Exactly solvable pieces for the spin-1/2 Heisenberg model on the pendant-spin body-centred cubic lattice, J = (1, 1)

Spins 1/2 sit on the infinite body-centred cubic lattice with one extra site hanging from every site. Its 3D cell has two sites (A, B), and A(1,0,0) is A shifted by (1,0,0) cells. Each cell's five bonds form two symmetry classes:
class 1, J₁ = 1: A–A(1,0,0), A–A(0,1,0), A–A(0,0,1), A–A(1,1,1) (making a connected net)
class 2, J₂ = 1: A–B (to the pendant sites, making dimers)
H = Σ J Sᵢ·Sⱼ counts each bond once, with ħ = 1. Bound the ground-state energy per site, e.

Decimal bounds are rounded outwards (lower ones down, upper ones up). Gaps and percentages come from the printed numbers.

Let cₖ be the mean of ⟨S·S⟩ over class k. The classes have 2 and 1/2 bonds per site, so e = 2c₁ + (1/2)c₂. An operator inequality on a small piece, averaged over its symmetry copies, constrains c₁ and c₂ in any state. Minimizing e under such constraints gives a lower bound. A piece's sites are numbered as listed, and a sum of spins shares its letter with its quantum number.

Single bonds allow −3/4 ≤ c₁, c₂ ≤ 1/4, so e ≥ −15/8, with the optimum c = (−3/4, −3/4).

Stars.
(a) On the four-arm star {A, B, A(1,0,0), A(−1,0,0), A(0,1,0)}, K = S₂+S₃+S₄+S₅ and T = S₁+K give S₁·K = (1/2)T(T+1) − (1/2)K(K+1) − 3/8, with minimum −3/2 at (K, T) = (2, 3/2) (next −1 at (1, 1/2), then 0 at (0, 1/2)). Its bonds 1–3, 1–4, 1–5 (class 1) and 1–2 (class 2) give 3c₁ + c₂ ≥ −3/2, which the last optimum's −3 violates.
(b) On the nine-arm star {A, B, A(1,0,0), A(−1,0,0), A(0,1,0), A(0,−1,0), A(0,0,1), A(0,0,−1), A(1,1,1), A(−1,−1,−1)}, K = S₂+…+S₁₀ and T = S₁+K give S₁·K = (1/2)T(T+1) − (1/2)K(K+1) − 3/8, with minimum −11/4 at (K, T) = (9/2, 4) (next −9/4 at (7/2, 3), then −7/4 at (5/2, 2)). Its bonds 1–3, 1–4, 1–5, 1–6, 1–7, 1–8, 1–9, 1–10 (class 1) and 1–2 (class 2) give 8c₁ + c₂ ≥ −11/4, which the last optimum's −27/4 violates.
By (a) and (b), e = (2/5)(3c₁ + c₂) + (1/10)(8c₁ + c₂) ≥ −3/5 − 11/40 = −7/8, now at c = (−1/4, −3/4).

Complete multipartite pieces.
(c) On the complete bipartite graph of 2 + 4 sites {A, A(1,1,0), A(1,0,0), A(0,1,0), A(0,0,−1), A(1,1,1)}, K = S₁+S₂, L = S₃+S₄+S₅+S₆ and T = K+L give K·L = (1/2)T(T+1) − (1/2)L(L+1) − (1/2)K(K+1), with minimum −3 at (K, L, T) = (1, 2, 1) (next −2 at (1, 1, 0)). Its eight bonds of class 1 give 8c₁ ≥ −3, which the last optimum's −2 satisfies.
They gain nothing, as c = (−1/4, −3/4) still satisfies the one inequality kept for these pieces.

Trial states give upper bounds.
Put B down and A up, reversing with each step along the first, second or third axis. Then 4 of 4 and 1 of 1 bonds are antiparallel, so c = (−1/4, −1/4) and e ≤ −5/8 = −0.625.
On each antiparallel bond, with i up and j down, now apply exp(−2iθ SˣᵢSʸⱼ), and write s = sin θ, u = cos θ. These gates commute, and a partner of spin S shortens a site's mean spin by u^(2S). Summing 2S over a site's partners gives m = 9 (A) and 1 (B). With g = uᵐ⁻¹, a gated bond's ⟨S·S⟩ is multiplied by gᵢgⱼ + s(gᵢ + gⱼ):
  c₁ = −(1/4)u¹⁶ − (1/2)su⁸
  c₂ = −(1/4)u⁸ − (1/4)s − (1/4)su⁸
At s = 0.13, c ≈ (−0.2788, −0.2964) and e ≤ −0.7058.

Each row keeps the pieces above it, except in the last column. Gaps run from the exact fractions above to the −0.7058 of the gated state, relative to its magnitude.
pieces added | inequalities kept for these pieces (the strongest for each left side) | e ≥ | gap | e ≥ from these and single bonds
single bonds | 4 | −1.8750 | 166% | −1.8750
stars | 5 | −0.8750 | 24% | −0.8750
complete multipartite pieces | 1 | −0.8750 | 24% | −1.1250
The last column also rests on:
  for complete multipartite pieces, e = (1/2)c₂ + (1/4)(8c₁) ≥ −3/8 − 3/4 = −9/8
Of the inequalities kept in all rows together, three aren't printed above, as no bound in the table needs them.

So −0.8750 ≤ e ≤ −0.7058. The gated state leaves slack 0.3672 in (a) and 0.2232 in (b). Multiplied by 2/5 and 1/10, that is 87% and 13% of the gap of 0.1692. With e ≤ −0.7058, the inequalities above force −0.335 ≤ c₁ ≤ −0.165; c₂ ≤ −0.073.

Varying J₂ alone also uses:
  8c₁ ≥ −5/2, from equal weights on the eight-arm star {A, A(1,0,0), A(−1,0,0), A(0,1,0), A(0,−1,0), A(0,0,1), A(0,0,−1), A(1,1,1), A(−1,−1,−1)}
The bound is then a broken line:
J₂ | optimal c | e ≥
0 to 1/2 | (−5/16, −1/4) | −5/8 − (1/8)J₂
1/2 to 2 | (−1/4, −3/4) | −1/2 − (3/8)J₂